Is there a complete gap above band 1 of an oblique lattice with plane group p1?

An atom in the infinite continuum has H = −∇² + V with

V = −0.4 cos x + 0.4 cos y − 0.5 sin(x − y).

The coordinates are the phases bᵢ·r of the cell's reciprocal basis, so ∇² = ∂x² + 0.5∂x∂y + 1.5∂y², with energies in units of ħ²b₁²/2m. Reciprocal vectors G = (h, j) have integer entries, and |G|² = h² + 0.5hj + 1.5j². Bound Δ = min E₂(k) − max E₁(k), over the whole Brillouin zone of the primitive cell. Γ is the point k = 0.

Bounds are rounded outwards (lower ones down, upper ones up), and squared distances are rounded up. Percentages and bounds on Δ come from the printed numbers, unless marked “before rounding” or “by slope”.

Term by term V ≥ −(0.4×1 + 0.4×1 + 0.5×1) = −1.3, and subdividing the cell proves V ≥ v = −1.13. Treated as separate oscillators (uncertified), the wells give Δ ≈ 0.97.

well at (in units of π) | per primitive cell | V | curvatures κ | quanta √(2κ) | lowest level
(1.82, 1.18) | 1 | −1.13 | 0.473, 1.28 | 0.973, 1.60 | 0.16

Symmetry and time reversal leave 1/2 of the zone, a polygon with corners (3/23, −12/23), (−3/23, 12/23), (14/23, −10/23), (9/23, 10/23) and (9/23, −13/23), where |k|² ≤ 12/23. Plane waves up to a cutoff give upper bounds. On the rest H(k) ≥ d(G) = (|G| − |k|max)² − 1.13. If every d exceeds 0.9, subtracting Σ V|G⟩⟨G|V/(d − 0.9) over them (Schur) gives a lower matrix, whose levels below 0.9 are lower bounds at every k. Where a coarse search puts the edges, the two matrices give:

G² up to | waves | least d | E₁ at (1/2, −1/2) | E₂ at (1/2, 0)
4.5 | 13 | (√6 − 0.722)² − 1.13 ≈ 1.9 | [−0.009, 0.045] | [0.3129, 0.3217]
9 | 27 | (√12 − 0.722)² − 1.13 ≈ 6.4 | [0.02694, 0.02721] | [0.319850, 0.319894]
18 | 51 | (√19.5 − 0.722)² − 1.13 ≈ 12.5 | [0.027013, 0.027014] | [0.319868, 0.319869]

With 51 waves, the symmetry points and corners show that Δ ≤ 0.32 − 0.027 = 0.293:

k | levels for V = 0 | E₁ | E₂
Γ | 0, 1 (×2) | [−0.193, −0.192] | [0.830, 0.831]
(1/2, 0) | 1/4 (×2) | [−0.097, −0.096] | [0.319, 0.320]
(0, 1/2) | 3/8 (×2) | [−0.014, −0.013] | [0.421, 0.422]
(1/2, −1/2) | 1/2 (×2) | [0.027, 0.028] | [0.541, 0.542]
(3/23, −12/23) | 9/23 (×2) | [−0.007, −0.006] | [0.430, 0.431]
(14/23, −10/23) | 12/23 (×3) | [0.022, 0.023] | [0.481, 0.482]

In between, use that H(k) − |k|² is affine in k. Cut the domain into six cells and freeze the lowest state of each centre. Its energy is at least E₁ and convex in k, so the corners prove E₁ ≤ 0.219:

corners | top Ritz value there
(0, 0), (−3/23, 12/23), (9/23, 10/23) | −0.095, 0.090, 0.180
(3/23, −12/23), (0, 0), (6/23, −1/23) | 0.141, −0.174, −0.131
(3/23, −12/23), (14/23, −10/23), (6/23, −1/23) | 0.108, 0.140, −0.079
(3/23, −12/23), (14/23, −10/23), (9/23, −13/23) | 0.063, 0.105, 0.035
(6/23, −1/23), (0, 0), (9/23, 10/23) | −0.138, −0.153, 0.219
(6/23, −1/23), (14/23, −10/23), (9/23, 10/23) | −0.110, 0.183, 0.198

For E₂, cut the domain afresh, and in each cell add to the lower matrix a large multiple of the projector on the centre's lowest state. That has rank one, so the least eigenvalue μ is still at most E₂. For any point c, μ − |k − c|² is concave in k, so its least value at the corners bounds the whole cell. With rounded entries this gives E₂ ≥ 0.111:

corners | μ there | c | squared distance to c | least difference
(0, 0), (−3/23, 12/23), (9/23, 10/23) | 0.800, 0.376, 0.360 | (0.15, 0.48) | 0.405, 0.076, 0.056 | 0.300
(3/23, −12/23), (0, 0), (6/23, −1/23) | 0.314, 0.829, 0.485 | (0.17, −0.39) | 0.031, 0.224, 0.205 | 0.280
(3/23, −12/23), (14/23, −10/23), (6/23, −1/23) | 0.343, 0.421, 0.494 | (0.25, −0.4) | 0.044, 0.125, 0.193 | 0.296
(3/23, −12/23), (14/23, −10/23), (9/23, −13/23) | 0.408, 0.450, 0.476 | (0.33, −0.49) | 0.045, 0.090, 0.010 | 0.360
(6/23, −1/23), (0, 0), (9/23, 10/23) | 0.494, 0.799, 0.330 | (0.35, 0.3) | 0.201, 0.310, 0.032 | 0.293
(6/23, −1/23), (14/23, −10/23), (9/23, 10/23) | 0.455, 0.407, 0.371 | (0.5, 0.01) | 0.068, 0.285, 0.260 | 0.111

Conversely, E₁ ≥ 0.02701345 at (1/2, −1/2) and E₂ ≤ 0.31986884 at (1/2, 0), so Δ ≤ 0.29285539. The slack is the distance to that, as a share of its size. Now bisect the worst cell repeatedly, each half keeping its parent's bound if that is better. Here the corner values and distances aren't rounded. For comparison, the last column uses only that √(E + 1.13) has slope at most 1 in k, with at least as many cells.

cells | max E₁ ≤ | min E₂ ≥ | Δ ≥ | slack | time | Δ ≥, by slope
3 + 3 | 0.306 | −0.116 | −0.422 | 244% | 23 ms | −3.021
6 + 6 | 0.219 | 0.117 | −0.102 | 135% | 59 ms | −1.979
24 + 24 | 0.094 | 0.310 | 0.216 | 26% | 0.3 s | −0.541
100 + 100 | 0.02759 | 0.31986 | 0.29227 | 0.20% | 1.1 s | 0.004
400 + 100 | 0.02701363 | 0.31986859 | 0.29285496 | 0.00015% | 2.4 s | 0.209

So 0.29285496 ≤ Δ ≤ 0.29285539, and the gap is complete. Before rounding, the cutoff's uncertainty in the two levels behind the upper bound makes up 44% of this interval. Discarding the cells whose bounds rule them out puts the maximum within 0.002 of (1/2, −1/2) and the minimum within 0.0021 of (1/2, 0), up to symmetry, so the gap is indirect. The oscillator estimate is about 3.3 times the gap.

The same proof at other depths gives:

V scaled by | max E₁ | min E₂ | Δ
0.25 | [0.420, 0.421] | [0.290, 0.291] | [−0.131, −0.129]
0.5 | [0.302, 0.303] | [0.315, 0.316] | [0.012, 0.014]
0.75 | [0.170, 0.171] | [0.324, 0.325] | [0.153, 0.155]
1 | [0.02701345, 0.02701363] | [0.31986859, 0.31986884] | [0.29285496, 0.29285539]

The gap opens between 0.25 and 0.5 times this depth.